Linear H₄³⁺ along a magnetic field of 1.2e9 T

Nuclei of charges 1, 1, 1 and 1 are fixed on the z axis at −0.3, −0.1, 0.1 and 0.3, at distances r₁, r₂, r₃ and r₄ from the electron. In atomic units the nonrelativistic electron has H = ½(p + A)² − 2500 − 1/r₁ − 1/r₂ − 1/r₃ − 1/r₄, with A = 2500(−y, x, 0), so B = 5000, and the lowest Landau level is at 0. In the 3D continuum, enclose E, the second level with L_z = −2.

Bounds, including those on constants and percentages, are rounded outwards (lower ones down, upper ones up), as are the least and greatest depths. Gaps and percentages come from the printed numbers.

The Landau level n costs 5000n. Let Vₙ(z) be the attraction's element between levels 0 and n. A unit charge at the origin has V₀ = 50·[(3 − 4ζ² + 4ζ⁴)g + 6ζ − 4ζ³]/8, with ζ = 50·|z| and g = √π exp(ζ²) erfc ζ. That peaks at (3/8)√(2500π) ≤ 33.3, where (Vₙ/V₀)² = 1/12, 3/128 and 5/512 for n = 1, 2, 3, and falls as 1/|z| − 0.0006/|z|³. On n ≥ 1, a computed matrix norm gives 1/r ≤ 0.53n√B, so the attraction uses at most 4·0.53/√5000 ≤ 0.03 of those levels' cost. Completing the square on them puts E between the second levels of the 1D wells V₀ (of all the nuclei) and
  W = V₀ + Y/0.97,  Y = Σ Vₙχₙ over all n ≥ 1.
Freezing z gives χₙ = Vₙ/(5000n), and Schur's test allows the smoothed χₙ = (5000n + ½p_z²)⁻¹Vₙ. The table's Y is summed from unrounded Vₙ.
z | axial attraction | V₀ | V₁ | V₂ | frozen Y | smoothed Y
0 | 26.7 | 25.5 | 0.584 | 0.038 | 6.8e-5 | 7.6e-5
0.1 | ∞ | 45.6 | 9.68 | 5.1 | 0.023 | 0.018
0.2 | 25.3 | 24.2 | 0.574 | 0.038 | 6.6e-5 | 7.3e-5
0.3 | ∞ | 42.3 | 9.64 | 5.1 | 0.022 | 0.018
0.3075 | 142 | 40.7 | 8.53 | 4.2 | 0.017 | 0.015
0.315 | 75.4 | 37.5 | 6.50 | 2.7 | 0.0094 | 0.0091
0.33 | 41.6 | 30.8 | 3.34 | 0.96 | 0.0023 | 0.0026
0.36 | 24.2 | 22.0 | 0.985 | 0.14 | 2.0e-4 | 2.3e-4
0.45 | 12.7 | 12.5 | 0.104 | 0.0032 | 2.1e-6 | 2.2e-6
0.9 | 4.75 | 4.75 | 0.00281 | 5.0e-6 | 1.6e-9 | 1.6e-9

The nodes of u″ = −q²u, q² = 2(depth + ε), count the levels below ε. Take ε = −19.7 with the frozen W's greatest depth in each step, and ε = −11.6 with V₀'s least. Start from u(0) = 0, by symmetry, and carry q and u′/u unrounded.
z | greatest | q | final u′/u | least | q | final u′/u
0 to 0.1 | 45.7 | 7.21 | 8.20 | 25.5 | 5.27 | 9.06
0.1 to 0.14 | 45.7 | 7.21 | 4.53 | 31.7 | 6.34 | 5.41
0.14 to 0.2 | 31.9 | 4.94 | 2.36 | 24.2 | 5.02 | 2.88
0.2 to 0.26 | 30 | 4.54 | 0.956 | 24.1 | 5.00 | 1.14
0.26 to 0.28 | 36.6 | 5.81 | 0.272 | 29.9 | 6.05 | 0.391
0.28 to 0.31 | 42.4 | 6.74 | −1.10 | 36.4 | 7.04 | −1.11
0.31 to 0.33 | 39.8 | 6.34 | −1.95 | 30.8 | 6.20 | −1.92
0.33 to 0.36 | 30.9 | 4.73 | −2.79 | 22 | 4.56 | −2.71
0.36 to 0.41 | 22.1 | 2.19 | −3.53 | 15.2 | 2.68 | −3.55
0.41 to 0.51 | 15.3 | 2.97i | −4.07 | 9.98 | 1.80i | −4.98
Beyond 0.51 the depths 10.1 and 0 add a node if u′/u < −4.38 and −4.82. With 0 and 1 nodes in z > 0, −19.7 ≤ E ≤ −11.6.

With fine steps, and χ₁ to χ_N smoothed and used in the trial f(z)(|0⟩ + Σχₙ|n⟩):
N | lower | upper | gap/binding | seconds
0 | −15.5587 | −15.5546 | 0.026% | 0.9
1 | −15.5585 | −15.5569 | 0.010% | 1
3 | −15.5585 | −15.5571 | 0.0090% | 0.9
10 | −15.5585 | −15.5572 | 0.0084% | 1
40 | −15.5585 | −15.5572 | 0.0084% | 0.9
Relative gaps use the electron's binding energy at the best upper bound, 15.5572, or about 423 eV. The adiabatic approximation, which keeps V₀ alone, has its level between −15.5558 and −15.5546. So the fine steps account for a gap of at most 0.0078%, and that approximation misses between 0.0089% and 0.026% of the binding.

The adiabatic state has ⟨V₀⟩ ≈ 24.8 and √⟨z²⟩ ≈ 0.357 (uncertified), and rms distance from the axis √(6/5000) ≈ 0.0346.

At spacing R the nuclei repel with (13/3)/R:
R | E from | to | total from | to
0.05 | −8.888 | −8.886 | 77.778 | 77.781
0.1 | −12.332 | −12.329 | 31.001 | 31.005
0.15 | −14.704 | −14.702 | 14.184 | 14.187
0.2 | −15.559 | −15.557 | 6.107 | 6.110
0.3 | −15.225 | −15.223 | −0.781 | −0.778
0.4 | −14.192 | −14.190 | −3.359 | −3.356
0.8 | −11.092 | −11.090 | −5.676 | −5.673
These points don't bracket a minimum. A lone H with L_z = −2 has its lowest level between −7.837 and −7.836, below every total here.